An exciton in a dielectric quantum well

Both carriers lie in the midplane of a slab of width L = 4, with 3/2 times its surroundings' permittivity, so v = 1/r + 2Σ 0.2ⁿ/√(r² + 16n²) over n ≥ 1. In excitonic units the relative motion in the continuum plane has H = −½∇² + V, with V = −v. Enclose E, the lowest level with angular momentum m = 1.

Bounds are rounded outwards (lower ones down, upper ones up), and coefficients so as to lower each tangent and raise the parabola. Gaps and percentages come from the printed numbers.

On radial functions, with measure r dr, H = −½(d²/dr² + (1/r)d/dr) + 0.5/r² + V. Near 0, v ≈ 1/r + 0.1116, and far out v ≈ 1.5/r − 7.5/r³. Since V ≥ −1.5/r, the Coulomb level with no nodes, n = 3/2, gives E ≥ −1.5²/(2·1.5²) = −1/2. V is convex in 1/r, so it lies above its tangent at r = 2.1, −0.08 − 1.042/r. Hence E ≥ −0.08 − 1.042²/(2·1.5²) ≥ −0.3213. V is concave in r², so it lies below the parabola −0.5316 + 0.01306r² that touches at r = 3.5. Its frequency is ω = √0.02612, so E ≤ −0.5316 + 2ω ≤ −0.2083.

The positive function ψ = r (r + 6.7)^(0.804) exp(−(59/75)r) has
  Hψ/ψ = V − 3481/11250 + 1/r + 0.81248/(r + 6.7) + 0.078792/(r + 6.7)².
Interval arithmetic shows that this exceeds −0.318 everywhere, so by Barta's theorem E does too.
Some values, each from the unrounded v:
r | r·v | V | tangent | parabola | Hψ/ψ
0.08 | 1.01 | −12.6 | −13.1 | −0.532 | −0.299
0.3 | 1.03 | −3.44 | −3.55 | −0.530 | −0.303
0.7 | 1.08 | −1.54 | −1.57 | −0.525 | −0.308
1 | 1.11 | −1.11 | −1.12 | −0.519 | −0.311
2 | 1.20 | −0.601 | −0.601 | −0.479 | −0.316
3 | 1.27 | −0.424 | −0.427 | −0.414 | −0.316
4 | 1.32 | −0.331 | −0.341 | −0.323 | −0.314
7 | 1.41 | −0.201 | −0.229 | 0.108 | −0.308
10 | 1.45 | −0.145 | −0.184 | 0.774 | −0.305

Temple's E ≥ ⟨H⟩ − variance/(ρ − ⟨H⟩) needs a floor ρ under all but one level of m = 1. The tangent at r = 5.2, with n = 5/2, gives −0.0298 − 1.214²/(2·2.5²) ≥ −0.1478. That is used as ρ. The trial φ = r (1 + (23/150)r)exp(−0.82r) has Hφ = r (−0.1752 − (38663/750000)r)exp(−0.82r) + (V + 1/r)φ, so ⟨H⟩ ≈ 0.2525 − 0.5666 = −0.3141, the first term being kinetic, with variance 1.88e-5. Subtracting 1.88e-5/0.166 gives E ≥ −0.3143.

Lehmann's and Ritz's bounds from r (1 + (α − 2/3)r)exp(−αr), with a geometric sequence of α chosen afresh in each row. The moments (uncertified) are Ritz's, and the variance is that of the mixture with the highest Temple bound. Gaps are relative to the binding at the best upper bound.
functions | first α | ratio | ⟨r⟩ | ⟨v⟩ | variance | lower | upper | gap/binding | seconds, given the α
1 | 0.82 | – | 2.79 | 0.567 | 1.9e-5 | −0.31423 | −0.31411 | 3.8e-4 | 0.005
2 | 0.63 | 1.2 | 2.82 | 0.561 | 3.7e-6 | −0.314166 | −0.314153 | 4.1e-5 | 0.008
3 | 0.75 | 1.2 | 2.82 | 0.561 | 7.2e-8 | −0.31415641 | −0.31415626 | 4.8e-7 | 0.008

So −0.31415641 ≤ E ≤ −0.31415626. Half of the variance comes from r < 1.1 with one function, and from r < 7.8 with 3. Relative to the binding energy, the earlier lower bounds fall short of the best upper one by 59% (Coulomb), 2.3% (tangent) and 1.2% (Barta).

Varying L:
L | tangent | parabola | lower | upper
1.4 | −0.4126 | −0.254 | −0.39306 | −0.39305
2.8 | −0.3516 | −0.2261 | −0.33973 | −0.33972
4 | −0.3213 | −0.2083 | −0.31416 | −0.31415
5.6 | −0.2972 | −0.1915 | −0.29298 | −0.29297
11.2 | −0.2615 | −0.1626 | −0.26062 | −0.26061